Frustrating spins 3/2 on a ring of 5 with one edge capped

All 6 sites have spin s = 3/2. H = Σ J Sᵢ·Sⱼ over 7 bonds:
J = 1 on 1–5, 2–3, 3–4, 4–5
J = −1 on 1–6, 2–6
J = x on 1–2
As x rises from 0, bound the first point x* at which the ground state's total spin changes.

Bounds are rounded outwards (lower ones down, upper ones up), and the intercepts and slopes of the states' lines are rounded up. Percentages come from the printed bounds.

Write H = A + xB. For x ≤ 0, Lieb–Mattis applies to the sublattices {1,2,4,6} and {3,5}, of spins 4×3/2 = 6 and 2×3/2 = 3, so S = 3. Let E be the lowest energy with S = 3, and F that of the other 9 sectors. Certified diagonalization (<0.1 s) gives, at x = 0:
S | multiplets | energy ≥ | slope ⟨B⟩ ≤
0 | 34 | −8.478 | −1.510
1 | 90 | −11.006 | −1.206
2 | 120 | −13.348 | 1.896
3 | 120 | −15.768 | 2.015
4 | 96 | −14.004 | 2.086
5 | 64 | −11.725 | 2.147
6 | 35 | −8.863 | 2.203
The 3 sectors left out have energy ≥ −5.294.

Split B into solvable pieces:
  S₁·S₂ ≥ −(3/2)×(3/2 + 1) = −3.75
So B ≥ −3.75. By Weyl, F ≥ −14.004 − 3.75x while E's state at x = 0 gives E ≤ −15.767 + 2.015x, so x* ≥ 1.763/5.765 ≥ 0.305.

E and F are concave, so they lie above their chords and below their states' lines ⟨A⟩ + x⟨B⟩. The spin holds while one of E's lines is under F's chords, and has changed once one of F's lines is under E's chords. A coarse scan first finds the spin changed at x = 1, so start there.
x = 1: E ≥ −14.015 with line −15.25 + 1.237x, and F ≥ −14.305 (S = 2) with line −12.956 − 1.347x.
  −15.25 + 1.237x minus F's chord is −1.246 at 0 and 0.292 at 1, so x* ≥ 1×1.246/1.538 ≥ 0.810.
  −12.956 − 1.347x minus E's chord is 2.812 at 0 and −0.288 at 1, so x* ≤ 1×2.812/3.1 ≤ 0.908.
x = 0.85: E ≥ −14.22 with line −15.48 + 1.484x, and F ≥ −14.108 (S = 2) with line −13.019 − 1.279x.
  [0, 0.85] is safe: at worst, at 0.85, −14.218 < −14.108.
  −15.48 + 1.484x minus F's chord is −0.1106 at 0.85 and 0.309 at 1, so x* ≥ 0.85 + 0.15×0.1106/0.4196 ≥ 0.8895.
  −13.019 − 1.279x minus E's chord is 0.11385 at 0.85 and −0.283 at 1, so x* ≤ 0.85 + 0.15×0.11385/0.39685 ≤ 0.8931.
x = 0.895: E ≥ −14.154 with line −15.4235 + 1.4186x, and F ≥ −14.1652 (S = 2) with line −13.0025 − 1.2989x.
  −15.4235 + 1.4186x minus F's chord is −0.10969 at 0.85 and 0.011347 at 0.895, so x* ≥ 0.85 + 0.045×0.10969/0.121037 ≥ 0.8907.
  −13.0025 − 1.2989x minus E's chord is 0.113435 at 0.85 and −0.0110155 at 0.895, so x* ≤ 0.85 + 0.045×0.113435/0.1244505 ≤ 0.8911.

So 0.8907 ≤ x* ≤ 0.8911. The width is 0.045% of the lower end, and Weyl's bound reached 34% of that end. To first order in x, S = 1 would cross at (−11.006 + 15.768)/(2.015 + 1.206) ≈ 1.48. Classical spins start to cant near 0.750. Further diagonalization finds a ground state with S = 2 at x = 0.893, 1 and 1.5; S = 1 at x = 2, 3 and 5; S = 3 at x = 10.